Bounds from closed walks for the mass-imbalanced Hubbard model on the simple cubic lattice at n = 1

Spin-½ electrons move on an infinite three-dimensional lattice. The bond vectors, in the lattice basis, are (1,0,0), (0,1,0), (0,0,1). Each site has six bonds.

  H = Σ_bonds [−t↑ T↑_ij − t↓ T↓_ij] + Σ_sites U d_i,

with T↑_ij = c†_i↑ c_j↑ + h.c., T↓_ij = c†_i↓ c_j↓ + h.c., n_i = n_i↑ + n_i↓ and d_i = n_i↑ n_i↓. Here t↑ = 1, t↓ = 0.4 and U = 6. There is n = 1 electron per site, with any magnetization, and e is the ground-state energy per site. What do closed walks prove about e and ⟨d⟩?

Bounds are rounded outwards (lower ones down, upper ones up). Gaps come from the printed bounds, as does the percentage after “at least”, which is rounded down.

The Langer–Mattis bound. The lattice is bipartite, so averaging over particle–hole conjugation makes every ⟨n_iσ⟩ = ½. Then b_iσ = (2n_i,−σ − 1)c_iσ has {b, b†} = 1 and ⟨{c, b†}⟩ = 0, so c and b obey Pauli's principle as two orbitals would. Since d = (c†b + b†c)/4 + n_σ/2, H is quadratic in them apart from U/4 per site, and a level ε of the spin-up hopping matrix gives the block [[ε, 15/14], [15/14, 0]] for spin up and 0.4 times that for spin down, with U shared in the ratio of the hoppings. Filling the negative levels gives
  e ≥ 1.5 − avg √(0.49ε² + 2.25),
where avg is the mean over that matrix's spectrum. The Fermi sea of the mean hopping in a staggered magnetic field ±Δ has ⟨d_i⟩ = ¼ − m_i², m_i being its staggered shift of ⟨n_i↑⟩. With |U|m² ≥ 2Δm − Δ²/|U|,
  e ≤ 1.5 + Δ²/6 − avg √(0.49ε² + Δ²).

The band is ε = −2 cos k₁ − 2 cos k₂ − 2 cos k₃. Let w count the walks of j steps to each site. Then Σw², averaged over the start, is M_2j = avg ε^2j.
  From the origin, by j:
    1: 1 on (−1,0,0), (0,−1,0), (0,0,−1), (0,0,1), (0,1,0), (1,0,0). Σw² = 6.
    2: 6 on (0,0,0); 2 on (−1,−1,0), (−1,0,−1), (−1,0,1), (−1,1,0), (0,−1,−1), (0,−1,1), (0,1,−1), (0,1,1), (1,−1,0), (1,0,−1), (1,0,1), (1,1,0); 1 on (−2,0,0), (0,−2,0), (0,0,−2), (0,0,2), (0,2,0), (2,0,0). Σw² = 90.
    3: 15 on 6 sites; 6 on 8 sites; 3 on 24 sites; 1 on 6 sites. Σw² = 1860.
    4: 90 on (0,0,0); 48 on 12 sites; 28 on 6 sites; 12 on 24 sites; 6 on 12 sites; 4 on 24 sites; 1 on 6 sites. Σw² = 44730.
    5: 310 on 6 sites; 180 on 8 sites; 110 on 24 sites; 45 on 6 sites; 30 on 24 sites; 20 on 24 sites; 10 on 24 sites; 5 on 24 sites; 1 on 6 sites. Σw² = 1172556.
    6: 1860 on (0,0,0); 1200 on 12 sites; 795 on 6 sites; 480 on 24 sites; 300 on 12 sites; 210 on 24 sites; 90 on 8 sites; 66 on 6 sites; 60 on 48 sites; 30 on 24 sites; 20 on 12 sites; 15 on 24 sites; 6 on 24 sites; 1 on 6 sites. Σw² = 32496156.
So M_2 = 6, M_4 = 90, M_6 = 1860, M_8 = 44730, M_10 = 1172556 and M_12 = 32496156.

In x = ε², the square root has negative even derivatives and positive odd ones. So Gauss's quadrature overestimates its mean, and Radau's, with an extra node at x = 0, underestimates it.
  One Gauss node, at M_2: e ≥ 1.5 − √(0.49 × 6 + 2.25) ≥ −0.7782.
  One Radau node, at M_4/M_2 = 15 with weight M_2²/M_4 = 0.4, and Δ = 2.6: 1.5 + 169/150 − (0.6) × 2.6 − (0.4)√(0.49 × 15 + 6.76) gives e ≤ −0.4358.
More nodes are zeros of the orthogonal polynomials P_(j+1) = εP_j − a_j P_(j−1), with a_j = 6, 9, 85/9, 77/9, 60849/6545, ≈8.9000. Numbers marked ≈ are rounded from exact fractions, which the later steps use. An equation with ≈ has rounded coefficients, and the nodes solve the exact one. Each sum is of weight × square root, and its bound is certified from unrounded values.
  Gauss, to M_6: 9x² − 220x + 510 = 0 at 2.59330 and 21.85114; 0.82310 × 1.87636 + 0.17690 × 3.59959 ≈ 2.18120, so e ≥ −0.6812.
  Radau, to M_8, Δ = 2.6: x² − 33x + 185 = 0 at 7.15923 and 25.84077; 0.41622 × 2.60000 + 0.48633 × 3.20438 + 0.09745 × 4.40704 ≈ 3.07002, so e ≤ −0.4433.
  Gauss, to M_10: x³ − 42.297x² + 412.26x − 526.83 ≈ 0 at 1.50080, 12.33279 and 28.46343; 0.67197 × 1.72783 + 0.26938 × 2.87977 + 0.05865 × 4.02456 ≈ 2.17284, so e ≥ −0.6729.
  Radau, to M_12, Δ = 2.6: x³ − 51.197x² + 705.96x − 2173.3 ≈ 0 at 4.315056, 16.672116 and 30.209840; 0.315323 × 2.600000 + 0.479882 × 2.978989 + 0.166760 × 3.863850 + 0.038035 × 4.643579 ≈ 3.070357, so e ≤ −0.4436.
Walks of 16 steps give −0.6717 ≤ e ≤ −0.4437, and of 24 or 32 steps give −0.6715 ≤ e ≤ −0.4437, in 0.1 s. By Radau's rule the lower formula is at most −0.6714.

Anderson's bound instead spreads one cell of H − μN over equivalent terms of an operator h on the sites 001 010 011 012 021 111, numbered from 1, and takes its lowest level over all particle numbers. Sites are named by position, so 100 is the site at (1,0,0). The best weights, at μ = 3, round to
  h = −1.2(T↓_13 + T↓_23 + T↓_34 + T↓_35 + T↓_36)/5 − 3(T↑_13 + T↑_23 + T↑_34 + T↑_35 + T↑_36)/5 + 6 d_3 − 3 n_3.
With 0, 1, 2, … electrons the lowest levels are about 0.00, −3.51, −3.904, −3.904, −3.904, −3.904, −3.904, −3.904, −3.904, −3.904, −3.904, −3.51, 0.00. The proved minimum gives e ≥ −3.9038 + 3 = −0.9038.
Below, U varies, and the best bounds' gap is relative to |upper bound|. Where it is lower, the upper bound is from a state with the down spins frozen on one sublattice.
U | Langer–Mattis | cluster | upper bound | gap
1.5 | −1.1159 | −1.5404 | −1.0277 | 8.6%
3 | −0.9202 | −1.2725 | −0.7386 | 25%
6 | −0.6715 | −0.9038 | −0.4437 | 51%
12 | −0.4224 | −0.5120 | −0.2379 | 78%
24 | −0.2340 | −0.2356 | −0.1219 | 92%
The cluster is better in no row. At large U the two formulas tend to −5.88/|U| and −2.94/|U|.

At U = 6, a Hartree–Fock state in a doubled cell (local spins up to 0.44, hardly any net spin, densities that differ by up to 0.12 on equivalent sites) improves the upper bound to −0.4788, so at least 15% of the gap between the two 32-step bounds lies on the upper side. Thus −0.6715 ≤ e ≤ −0.4788. The lower bound comes from walks of 32 steps, by a separate certificate that is not shown. Since e is concave in U with slope ⟨d⟩, the chord to U = 24 gives ⟨d⟩ ≥ (−0.2340 + 0.4788)/18 ≥ 0.013, and that to U = 1.5 gives ⟨d⟩ ≤ (−0.4788 + 1.1159)/4.5 ≤ 0.142. Uncertified, the lower formula's slope is 0.063, and the best trial state has 0.060.